A strict-correlation bound on the ground state of three electrons hopping on 12 sites of a body-centred cubic lattice

A finite lattice model has three spin-polarized electrons, at most one per site. With coordinates in units of 1/√3, the sites are A (2,2,0), B (4,2,0), C (3,1,1), D (3,3,1), E (2,0,2), F (2,2,2), G (4,2,2), H (2,4,2), J (4,4,2), K (1,1,3), L (3,1,3), M (0,2,4). The Coulomb pair energy 100/r is rounded to w = 100, 87, 61, 52, 50, 43, 40, 39, 35, 31 at squared distances r² = 1, 4/3, 8/3, 11/3, 4, 16/3, 19/3, 20/3, 8, 32/3. A trap 30r² around F gives the rounded site energies v = A 40, B 80, C 30, D 30, E 40, F 0, G 40, H 40, J 80, K 30, L 30, M 80. With n_i counting the particles on site i, the Hamiltonian is Ĥ = T + Σ v_i n_i + W, where W is the total repulsion and T hops with amplitude −t = −15 along the bonds AC, AD, BC, BD, CE, CF, CG, DF, DG, DH, DJ, EK, EL, FK, FL, GL, KM. E₀ is its lowest eigenvalue.

Bounds are rounded outwards (lower ones down, upper ones up). Gaps come from the printed numbers.

The pair energies are
   B   C   D   E   F   G   H   J   K   L   M
A 87 100 100  61  87  61  61  50  52  52  39
B    100 100  50  61  87  50  61  40  52  31
C         87 100 100 100  52  52  61  87  40
D             52 100 100 100 100  50  61  40
E                 87  61  43  39 100 100  50
F                     87  87  61 100 100  61
G                         61  87  52 100  39
H                             87  52  52  50
J                                 40  52  35
K                                     87 100
L                                         52

Upper bounds. Without hopping, the best configuration (list of occupied sites) is CHK, with repulsion 52 + 61 + 52 = 165 and site energy 100, so E₀ ≤ 265. A trial vector from diagonalizing 220 states gives E₀ ≤ 207.85, with ⟨n⟩ = A 0.12, B 0.05, C 0.40, D 0.36, E 0.17, F 0.10, G 0.18, H 0.57, J 0.04, K 0.69, L 0.15, M 0.17. Gaps are relative to the 57.15 that hopping gains.

Lower bounds. For any potential u, Ĥ = (T + Σ (v_i + u_i) n_i) + (W − Σ u_i n_i). The first part describes free fermions, and is at least the sum of its lowest filled levels, which are rounded down here. The second is classical, and is at least its minimum over the 220 configurations.
1. Take u = 0. The filled levels sum to −26.94 + 7.97 + 15.53 = −3.44. The classical minimum is 124, at AJM (tied with EJM). So E₀ ≥ 120.56 (gap 153%).
2. Take u = −v, which leaves bare hopping. The filled levels sum to −51.77 − 27.72 − 15.68 = −95.17. The classical minimum is 165 + 100 = 265, at CHK. So E₀ ≥ 169.83 (gap 67%).
3. Take the mean field of the trial occupations, Σ_{j≠i} w_ij ⟨n_j⟩, rounded and shifted: u = (49, 40, 39, 52, 59, 118, 55, 1, 37, 0, 63, 17). The filled levels sum to 19.92 + 32.73 + 44.95 = 97.60. The classical minimum is 187 − 214 = −27, at EFJ. So E₀ ≥ 70.60 (gap 240%).
4. Maximize over u, which is Kohn–Sham theory with the strictly correlated functional, and round: u = (41, 26, 52, 67, 45, 97, 49, 38, 15, 45, 56, 0). The filled levels sum to 36.48 + 56.39 + 67.64 = 160.51. The classical minimum is 165 − 135 = 30, at AGK (tied with 9 others). So E₀ ≥ 190.51 (gap 30%).

Before u is rounded, mixtures of the free ground states and of the classical minima share one density, A 0.17, B 0.05, C 0.34, D 0.36, E 0.27, F 0.13, G 0.16, H 0.35, J 0.07, K 0.57, L 0.20, M 0.31 (uncertified; rounding makes them total 2.98). The determinant of the filled levels is itself a trial state, with energy at most 214.8. The gap of 17.34 has two sources: the trial vector lies 4.24 above step 4's sum of levels and 13.10 above its classical minimum. Eight of the vector's likeliest configurations are
configuration | repulsion W | Σu | W − Σu above its minimum | probability
CHK | 52 + 61 + 52 = 165 | 135 | 0 | 0.177
CDK | 87 + 61 + 50 = 198 | 164 | 4 | 0.095
GHK | 61 + 52 + 52 = 165 | 132 | 3 | 0.075
DKL | 50 + 61 + 87 = 198 | 168 | 0 | 0.044
AHK | 61 + 52 + 52 = 165 | 124 | 11 | 0.041
DGK | 100 + 50 + 52 = 202 | 161 | 11 | 0.033
CHM | 52 + 40 + 50 = 142 | 90 | 22 | 0.028
HKL | 52 + 52 + 87 = 191 | 139 | 22 | 0.027

Changing the hopping, with u optimized anew and each gap relative to that hopping's gain:
t | E₀ ≥, with u = 0 | E₀ ≥, best u | E₀ ≤ | gap
2 | 180.8 | 261.60 | 263.40 | 113%
5 | 169.7 | 248.43 | 255.86 | 81%
15 | 120.5 | 190.51 | 207.85 | 30%
20 | 93.1 | 159.76 | 178.79 | 22%
50 | −85.8 | −28.05 | −6.28 | 8.0%
200 | −1029.5 | −977.92 | −954.56 | 1.9%